Bounds on the spin states of a square of two-orbital ions with seven electrons

The cluster has eight orbitals and seven electrons, with model parameters in eV:
- ions A, B, C and D: orbitals a and b at ε = 0, with b raised by 0.5; U = 3, J = 0.7
Each atom has Σ εᵢnᵢ + U Σ nᵢ↑nᵢ↓, plus Kanamori's (U − 5J/2)nᵢnⱼ − 2J Sᵢ·Sⱼ + J(c†ᵢ↑c†ᵢ↓cⱼ↓cⱼ↑ + h.c.) for each pair of its orbitals. The hopping −t Σσ (c†ᵢσ cⱼσ + h.c.) has t = 1 for A(a)–B(a), B(a)–C(a), C(a)–D(a) and A(a)–D(a); t = 0.25 for A(b)–B(b), B(b)–C(b), C(b)–D(b) and A(b)–D(b).

E(S) is this finite model's lowest energy with total spin S, measured from 4.2 eV, the rounded minimum without hopping. Which spin is lowest, and how much of the Hilbert space does a proof need?

Bounds are rounded outwards (lower ones down, upper ones up, after a tiny safety margin that can shift even round values). Unless stated otherwise, differences and percentages come from the printed numbers.

Write n(s) for an atom with n electrons and spin s. The atomic multiplets used below are
- A, B, C and D: 0(0) at 0; 1(1/2) at 0 and 0.5; 2(1) at 1.4; 2(0) at 2.640 and 2.8; 3(1/2) at 6

Sort the states of spin S into classes by the multiplet on each atom, merging classes that differ by a symmetry of the bond pattern. If a state's parts have lengths xₖ, then ⟨H⟩ ≥ Σ fₖxₖ² − 2Σ τₖₗxₖxₗ, where fₖ is class k's atomic energy and τₖₗ, for l < k, is the norm of the hopping between two classes. So this comparison matrix's lowest eigenvalue bounds E(S) from below. H also conserves the parity of the electron count in each of {A(a), B(a), C(a), D(a)} and {A(b), B(b), C(b), D(b)}, so each parity sector can have its own matrix, and E(S) is at least the least of their bounds. Numerically a lowest state lies in (even, odd) for S = 1/2 and (odd, even) for S = 7/2. There the matrix has 118 classes for S = 1/2 and one class for S = 7/2, of which the table lists the main ones. Hopping within a class lowers f by the amount shown.

class | A B C D | f | τ to earlier rows, S = 1/2 | τ to earlier rows, S = 7/2 | x² at the bound, S = 1/2 | true weight
1 | 2(1) 2(1) 2(1) 1(1/2) | 0 | 0.354 within | no such state | 0.177 | 0.577
2 | 2(1) 2(1) 2(1) 1(1/2) | 0.5 | no such state | 2.00 within | – | –
3 | 2(1) 2(0) 2(1) 1(1/2) | 1.4 | – | no such state | 0.028 | 0.001
4 | 2(1) 2(1) 2(0) 1(1/2) | 1.4 | 0.280 to 1, 0.306 to 3, 0.125 within | no such state | 0.076 | 0.047
5 | 2(1) 2(0) 2(1) 1(1/2) | 1.74 | – | no such state | 0.025 | 0.002
6 | 2(1) 2(1) 2(0) 1(1/2) | 1.74 | 1.41 to 1, 0.629 to 4, 1.22 to 5, 0.0523 within | no such state | 0.086 | 0.118
7 | 2(1) 2(0) 2(0) 1(1/2) | 2.8 | 0.217 to 4, 0.125 within | no such state | 0.021 | 0.006
8 | 2(1) 2(0) 2(0) 1(1/2) | 3.14 | 1.09 to 4 | no such state | 0.019 | 0.003
9 | 3(1/2) 1(1/2) 2(1) 1(1/2) | 3.7 | 1.58 to 1, 1.00 to 3, 0.707 to 4, 1.26 to 5, 0.222 to 6, 0.707 to 7, 0.222 to 8 | no such state | 0.084 | 0.063
10 | 3(1/2) 2(1) 1(1/2) 1(1/2) | 6 + 1.4 + 0.5 − 4.2 = 3.7 | 1.58 to 1, 1.00 to 3, 0.707 to 4, 0.707 to 7, 0.250 to 9 | no such state | 0.068 | 0.056
11 | 3(1/2) 2(1) 1(1/2) 1(1/2) | 6 + 1.4 + 0.5 − 4.2 = 3.7 | 0.314 to 5, 0.889 to 6, 0.889 to 8, 1.00 to 9, 1.00 to 10 | no such state | 0.042 | 0.005
12 | 3(1/2) 2(1) 2(1) 0(0) | 4.6 | 1.58 to 1, 0.707 to 4, 0.222 to 6, 0.250 to 10, 1.00 to 11 | no such state | 0.031 | 0.049
13 | 3(1/2) 1(1/2) 2(0) 1(1/2) | 5.1 | 1.22 to 4, 0.707 to 7, 0.217 to 10, 0.866 to 11 | no such state | 0.020 | 0.002
14 | 3(1/2) 1(1/2) 2(0) 1(1/2) | 5.44 | 1.66 to 6, 0.866 to 8, 1.54 to 10 | no such state | 0.019 | 0.00002
the rest | … | … | … | … | 0.304 | 0.071

With their entries unrounded, the whole matrices' lowest eigenvalues are at least −4.737 and −1.501. Next, keep all states below a cut in f. Alone they give an upper bound. Keeping their coupling to the rest, whose own block is replaced by floors from its comparison matrix, gives a lower bound. For S = 1/2 the cuts keep 32, 212, 1224 and 2160 of 2352 states. The last row is a verified diagonalization, and the others took 43 s in all.

method | E(1/2) | E(3/2) | E(5/2) | E(7/2)
classes by charge alone | ≥ −5.019 | ≥ −4.763 | ≥ −3.801 | ≥ −1.501
classes by multiplet | ≥ −4.737 | ≥ −4.488 | ≥ −3.276 | ≥ −1.501
classes by multiplet and parity | ≥ −4.737 | ≥ −4.488 | ≥ −3.276 | ≥ −1.501
cut at 1 eV | [−4.737, −0.914] | [−4.488, −1.118] | [−3.159, −1.302] | [−1.501, −1.499]
cut at 3 eV | [−4.737, −1.100] | [−4.228, −1.252] | [−2.821, −1.380] | [−1.501, −1.499]
cut at 6 eV | [−2.664, −2.462] | [−2.488, −2.421] | [−2.379, −2.378] | [−1.501, −1.499]
cut at 10 eV | [−2.561, −2.557] | [−2.476, −2.475] | [−2.379, −2.378] | [−1.501, −1.499]
all states | [−2.5601, −2.5600] | [−2.4757, −2.4756] | [−2.3781, −2.3780] | [−1.5001, −1.4999]

For S = 1/2 the multiplet bound in the sector shown misses the last row's upper end by 2.177 eV, or 85% of |E(1/2)|, which measures the gain from hopping. Making the true state's couplings between classes all negative accounts for 5% of the unrounded slack; that part is interference around loops of classes. The ground state is a doublet, and the quartet is 84.3 to 84.5 meV higher. Given its upper bound, the rows down to the cut at 6 eV already exclude the other spins shown.

With every hopping scaled, the bound by multiplet and parity and a numerical eigenvector give these brackets.

factor | E(1/2) | E(3/2) | E(5/2) | E(7/2) | width/|E(1/2)|
0.25 | [−0.326, −0.254] | [−0.335, −0.240] | [−0.297, −0.209] | [−0.12501, −0.12499] | 28%
0.5 | [−1.292, −0.836] | [−1.278, −0.799] | [−0.995, −0.706] | [−0.50001, −0.49999] | 55%
1.5 | [−8.790, −4.619] | [−8.188, −4.451] | [−5.786, −4.407] | [−2.50001, −2.49999] | 90%
2 | [−13.010, −6.827] | [−12.010, −6.588] | [−8.368, −6.546] | [−3.50001, −3.49999] | 91%